Sturmian bounds for H₇⁶⁺ as a piece of the simple cubic lattice

Nuclei 1–7, each of charge 1, are fixed at (0,0,0), (0,0,1), (0,1,1), (1,1,1), (2,0,0), (2,0,1) and (2,1,1), in units of 2.5. An electron in ℝ³, at distances r₁, …, r₇ from them, has H = −½Δ − 1/r₁ − … − 1/r₇ in atomic units. We enclose its ground energy E.

Bounds are rounded outwards (lower ones down, upper ones up), and the ratios Mv/v up for E's lower bound and down for its upper one. Gaps and percentages of −E come from the printed bounds.

The point group Cs makes the sites within {1,5}, {2,6} and {3,7} equivalent. The table gives the distances Rᵢⱼ, the potential of the other charges Zⱼ, and ⟨H⟩ (rounded up) in each nucleus's own 1s orbital. Distances, overlaps and matrices are shown rounded, but used unrounded.
site | to 1 | to 2 | to 3 | to 4 | to 5 | to 6 | to 7 | Σ Zⱼ/Rᵢⱼ | 1s energy
1 | 0 | 2.5 | 3.54 | 4.33 | 5 | 5.59 | 6.12 | 1.46 | −1.94
2 | 2.5 | 0 | 2.5 | 3.54 | 5.59 | 5 | 5.59 | 1.64 | −2.12
3 | 3.54 | 2.5 | 0 | 2.5 | 6.12 | 5.59 | 5 | 1.63 | −2.10
4 | 4.33 | 3.54 | 2.5 | 0 | 4.33 | 3.54 | 2.5 | 1.83 | −2.30
Site 4 gives E ≤ −2.30, and merging all 7 units of charge gives E ≥ −24.5.

In the inner product of −½Δ + k²/2, k/rᵢ = Σₙ Pᵢₙ/n, where Pᵢₙ projects on the n² Sturmians of shell n about site i (hydrogen orbitals, all with exponent k). So H ≥ −k²/2 exactly when K = Σ ZᵢPᵢₙ/n is at most k (Birman–Schwinger). Past shell N, replacing 1/n by 1/(N+1) raises K and gives a lower bound on E, while replacing it by 0 gives an upper bound. As Σₙ Pᵢₙ = 1, either leaves a finite matrix.

For N = 1, K ≤ 3.5 + ½Σ ZᵢPᵢ₁, and that sum's nonzero eigenvalues are those of Mᵢⱼ = S(Rᵢⱼ)Zⱼ, with the overlap S(R) = (1+kR)e^(−kR). For a positive v, the top one lies between the least and greatest (Mv)ᵢ/vᵢ (Collatz–Wielandt). At k = 4.1, S(2.5) = 0.00040 and the rest are under 0.0005. With v = 1 the greatest ratio is 1.001. So K ≤ 3.5 + 1.001/2 ≤ 4.1, and E ≥ −8.405.
For the upper bound, K ≥ Σ ZᵢPᵢ₁. At k = 1.33, S(2.5) = 0.156, S(3.54) = 0.052, S(4.33) = 0.021, S(5) = 0.0099, S(5.59) = 0.0050 and S(6.12) = 0.0027. Here are M, with its columns summed over equivalent sites, and a v:
M | 1,5 | 2,6 | 3,7 | 4 | v | Mv/v
1 | 1.010 | 0.161 | 0.054 | 0.021 | 2 | 1.374
2 | 0.161 | 1.010 | 0.161 | 0.052 | 3 | 1.346
3 | 0.054 | 0.161 | 1.010 | 0.156 | 3 | 1.414
4 | 0.043 | 0.103 | 0.311 | 1 | 4 | 1.332
So K reaches 1.332 ≥ 1.33, and E ≤ −0.88445.

More shells, with k tuned, give these bounds in interval arithmetic. Only functions invariant under Cs are needed, as the ground state is positive.
N | functions | tail 7/(N+1) | lower | upper | gap/(−E) | time
1 | 4 | 7/2 | −8.01 | −0.91 | 292% | 20 ms
2 | 19 | 7/3 | −4.52 | −1.27 | 134% | 20 ms
3 | 52 | 7/4 | −3.23 | −1.64 | 65% | 20 ms
4 | 110 | 7/5 | −2.74 | −1.95 | 33% | 30 ms
6 | 329 | 1 | −2.49 | −2.32 | 7.0% | 90 ms
8 | 732 | 7/9 | −2.456 | −2.409 | 1.9% | 0.4 s
11 | 1804 | 7/12 | −2.445 | −2.428 | 0.70% | 2.9 s
From N = 6 to 11 the gap falls like N^−3.8. The upper bound passes site 4's −2.30 by N = 6. An uncertified Ritz calculation in 337 Gaussians gives −2.438.

A cut only misprices the weight beyond it. Here, uncertified, are the N = 11 trial state's weights ⟨Pᵢₙ⟩ in percent, the Gaussians' ⟨1/rᵢ⟩ = −∂E/∂Zᵢ, and the same derivative of the N = 2 lower bound.
site | n=1 | 2 | 3 | 4 | 5 | 6 | 7 | n>7 | ⟨1/rᵢ⟩ | at N=2
1 | 1.0 | 3.1 | 8.6 | 16.8 | 22.2 | 21.3 | 14.3 | 12.7 | 0.272 | 1.07
2 | 5.1 | 9.0 | 15.0 | 20.2 | 20.9 | 15.5 | 7.5 | 6.8 | 0.368 | 1.25
3 | 7.9 | 14.1 | 21.3 | 22.1 | 15.6 | 8.6 | 4.9 | 5.5 | 0.438 | 1.39
4 | 30.7 | 27.3 | 19.6 | 13.1 | 5.9 | 1.6 | 0.7 | 1.1 | 0.734 | 1.48
So ⟨−½Δ⟩ ≈ −2.438 + 2×0.272 + 2×0.368 + 2×0.438 + 0.734 ≈ 0.45. Cutting only some sites from 8 shells to 2 drops the lower bound from −2.456 to −2.946 for {1,5} (20% of −E), −2.837 for {2,6} (16%), −2.743 for {3,7} (12%) and −2.525 for {4} (2.8%).

Changing the charge of {1,5}, at N = 8:
charge | E
0.25 | [−2.068, −2.036]
0.5 | [−2.194, −2.157]
0.75 | [−2.322, −2.281]
1 | [−2.456, −2.409]
1.25 | [−2.606, −2.547]
1.5 | [−2.91, −2.70]
E is concave in it, with slope −2⟨1/r₁⟩. So the chords from 1 to 0.25 and 1.25 prove 0.22 ≤ ⟨1/r₁⟩ ≤ 0.394.